Temple and Schur bounds for Fe₄ as a square with coupled diagonals

All 4 sites are Fe³⁺ (s = 5/2). H = Σ J Sᵢ·Sⱼ over 6 bonds (model values, cm⁻¹):
J = 60 on 1–4
J = 50 on 1–2, 2–3
J = 40 on 3–4
J = 20 on 2–4
J = 16 on 1–3
Bound E(S), the lowest energy of total spin S, and find the ground state's spin.

Bounds are rounded outwards (lower ones down, upper ones up), and the squared elements w and the terms of Schur's sum are rounded up. Errors and differences come from the printed numbers.

With S(…) summing spins, H is H₀ = 16 S₁·S₃ + 20 S₂·S₄ + 50 S(1,3)·S(2,4) plus V = 10 S₁·S₄ − 10 S₃·S₄. If S(1,3) and S(2,4) have spins a and b, H₀ has Kambe's levels ε = −17 a(a+1) − 15 b(b+1) + 25 S(S+1) − 315. Piece by piece,
  10 S₁·S₄ ≥ −10×(5/2)×(5/2 + 1) = −87.5
  −10 S₃·S₄ ≥ −10×(5/2)×(5/2) = −62.5
So V ≥ −87.5 − 62.5 = −150.

By Weyl, a sector's nth level is at least its nth ε − 150; ρ is this bound for n = 2. Its first Kambe state has ⟨H⟩ = η ≥ E, where each bond of V adds J × projection factors × the dot product of the groups it joins. V's squared elements w to other states follow from 6j symbols, and only nonzero ones are listed. Temple gives E ≥ η − Σw/(ρ − η) if η < ρ. The Schur complement gives E ≥ L if L < ρ and Σ w/(ε − 150 − L) ≤ η − L.

S = 0, 6 multiplets: (a, b) = (5, 5) at ε = −1275, (4, 4) at −955, (3, 3) at −699, (2, 2) at −507, …
  η = −1275 + 10×(1/2)×(1/2)×(−30) − 10×(1/2)×(1/2)×(−30) = −1275, and ρ = −1105.
  To (4, 4) at −955: w = (10 + 10)²×275/144 < 763.89
  Temple: E ≥ −1275 − 763.89/170 ≥ −1279.50.
  Schur: L = −1279.39 works, as 763.89/174.39 ≤ 4.3804 ≤ 4.39.

S = 1, 15 multiplets: (a, b) = (5, 5) at ε = −1225, (5, 4) at −1075, (4, 5) at −1055, (4, 4) at −905, …
  η = −1225 + 10×(1/2)×(1/2)×(−29) − 10×(1/2)×(1/2)×(−29) = −1225, and ρ = −1225.
  To (4, 5) at −1055: w = (10 + 10)²×3/8 = 150
  To (4, 4) at −905: w = (10 + 10)²×11/6 < 733.4
  Temple fails, as η ≥ ρ.
  Schur: L = −1234.23 works, as 150/29.23 + 733.4/179.23 ≤ 5.132 + 4.092 = 9.224 ≤ 9.23.

S = 2, 21 multiplets: (a, b) = (5, 5) at ε = −1125, (5, 4) at −975, (4, 5) at −955, (5, 3) at −855, …
  η = −1125 + 10×(1/2)×(1/2)×(−27) − 10×(1/2)×(1/2)×(−27) = −1125, and ρ = −1125.
  To (4, 5) at −955: w = (10 + 10)²×13/12 < 433.4
  To (4, 4) at −805: w = (10 + 10)²×91/54 < 674.1
  Temple fails, as η ≥ ρ.
  Schur: L = −1140.76 works, as 433.4/35.76 + 674.1/185.76 ≤ 12.12 + 3.629 = 15.749 ≤ 15.76.

Diagonalization certifies −1277.40244 ≤ E(0) ≤ −1277.40243. Errors from that upper end, relative to η − E ≈ −1275 + 1277.40243 = 2.40243, with Schur and Ritz keeping the lowest Kambe states exactly:
  Weyl: ≥ −1425 (6144%)
  Temple: ≥ −1279.50 (87%)
  1 state: ≥ −1279.39 (83%), ≤ −1275 (100%)
  2 states: ≥ −1277.414 (0.48%), ≤ −1277.369 (1.4%)
  3 states: ≥ −1277.40252 (<0.01%), ≤ −1277.40208 (0.015%)
With the true second level, about −962.59, in place of ρ, Temple's formula would give −1275 − 763.89/312.41 ≈ −1277.445, an error of 1.8%.

For other spins Weyl gives E(3) ≥ −1125 from (5, 5), E(4) ≥ −925 from (5, 5), E(5) ≥ −675 from (5, 5), and no less for the rest. So S = 0 is lowest, by between −1234.23 + 1277.40243 = 43.17243 and −1225 + 1277.40244 = 52.40244 cm⁻¹.